Electron capture from He⁺ (n = 2) into Al¹²⁺ (n = 9)

An electron in ℝ³ has H = −½Δ − 13/r_A − 2/r_B in atomic units, with A and B fixed R apart. In ξ = (r_A+r_B)/R and η = (r_B−r_A)/R, the level 10mσ of AlHe¹⁴⁺ has axial angular momentum m = 0, no node in ξ and 9 nodes in η, and 11nσ has one more in η (the names are those of the united atom). How close do their energies E come for 15 ≤ R ≤ 25?

Bounds are rounded outwards (lower ones down, upper ones up). Percentages and the tables' bounds on the gap come from the printed numbers.

A's n = 9 parabolic state with n₁ = 0, n₂ = 8 has E ≈ −169/162 − 2/R − 216/(13R²) − 145.7/R³, and B's n = 2 state with n₂ = 1 has E ≈ −1/2 − 13/R − 39/(2R²) − 39/(2R³). To order 1/R these uncertified curves meet at 11/(44/81) = 20.3, and with all their terms at 19.9. Their combinations have 8 + 1 = 9 or 10 nodes in η.

With E = −2p²/R², 2r_Ar_B(H−E) is the sum of X = −∂(ξ²−1)∂ + p²(ξ²−1) − 15Rξ on ξ > 1 and Y = −∂(1−η²)∂ + p²(1−η²) − 11Rη on |η| < 1. Both levels use X's lowest eigenvalue α, with Y's tenth or eleventh β. Those never coincide, so 10mσ and 11nσ can't cross. As α + β grows with p and vanishes at a level, the level is above a trial energy exactly when α + β > 0 there. On Laguerre and Legendre series, X and Y are diagonal plus a sum of squares. Dropping the squares beyond a cut gives exact floors under α and β, and zeroing the coefficients beyond it gives ceilings.
At R = 19.9 and p = 15.5, 10mσ has α ≤ −277.7 and β ≤ 275.2, so α + β ≤ −2.5, and 11nσ has α ≥ −277.8 and β ≥ 278.1, so α + β ≥ 0.3. In Y, 240.3(1−η²) − 218.9η crests at η = −0.46 with the value 290.2, 15.0 above 10mσ's β ≈ 275.2, so the electron has to tunnel from B to A.

At 19.9, cuts at N Laguerre and L Legendre terms give:
N | L | 10mσ | 11nσ | apart by at least | time
2 | 16 | [−4.48, −1.17] | [−3.00, −1.02] | overlap | 10 ms
2 | 18 | [−2.66, −1.21] | [−2.34, −1.09] | overlap | 10 ms
2 | 20 | [−1.89, −1.21] | [−1.50, −1.15] | overlap | 10 ms
3 | 23 | [−1.259, −1.224] | [−1.215, −1.203] | 0.009 | 10 ms
3 | 26 | [−1.2319, −1.2301] | [−1.2101, −1.2087] | 0.02 | 10 ms
4 | 29 | [−1.2305, −1.2304] | [−1.2089, −1.2088] | 0.0215 | 20 ms

From 15 to 25 the two trade places. The last column has each one's probability (uncertified) of being on B's side of the crest in Y's potential.
R | 10mσ | 11nσ | gap ≤ | on B
15 | [−1.48, −1.47] | [−1.30, −1.29] | 0.19 | 0.71, 0.24
18 | [−1.309, −1.308] | [−1.250, −1.249] | 0.060 | 0.75, 0.24
19 | [−1.263, −1.262] | [−1.231, −1.230] | 0.033 | 0.63, 0.34
19.9 | [−1.23046, −1.23045] | [−1.20887, −1.20886] | 0.0216 | 0.27, 0.71
20.5 | [−1.217, −1.216] | [−1.190, −1.189] | 0.028 | 0.07, 0.90
22 | [−1.195, −1.194] | [−1.140, −1.139] | 0.056 | <0.01, 0.98
25 | [−1.17, −1.16] | [−1.06, −1.05] | 0.12 | <0.01, >0.99

A table says nothing between its rows, but the product RE falls as R grows, by the virial theorem. So on a stretch [x, y] the gap is at least (y × 11nσ's floor at y − x × 10mσ's ceiling at x)/y. For instance,
on [23.1, 25], (23.1×1.182 − 25×1.057)/25 ≥ 0.0351;
on [22, 23.1], (22×1.194 − 23.1×1.107)/23.1 ≥ 0.0301;
on [21.25, 22], (21.25×1.204 − 22×1.14)/22 ≥ 0.0229;
on [19.93, 20.08], (19.93×1.2296 − 20.08×1.2036)/20.08 ≥ 0.0168;
on [19.78, 19.93], (19.78×1.2339 − 19.93×1.2081)/19.93 ≥ 0.0165;
on [19.62, 19.78], (19.62×1.239 − 19.78×1.2123)/19.78 ≥ 0.0166;
on [16.1, 17.78], (16.1×1.411 − 17.78×1.254)/17.78 ≥ 0.0236;
on [15, 16.1], (15×1.47 − 16.1×1.29)/16.1 ≥ 0.0795.
16 stretches prove a gap of at least 0.0150, 30 stretches (0.5 s) prove 0.0200, and 59 stretches (1.1 s) prove 0.0212. So the least gap is in [0.0212, 0.0216], which fixes it to 1.9%; its top end is 4.3% of He⁺'s n = 2 binding energy.

The slopes of the two series differ by 11/R² + 5.77/R³ − 379/R⁴ = 0.0261 at R = 19.9. With that, Landau–Zener theory (no bound) gives even odds of capture in one passage at the radial speed π(0.0216)²/(2 ln 2 × 0.0261) = 0.041.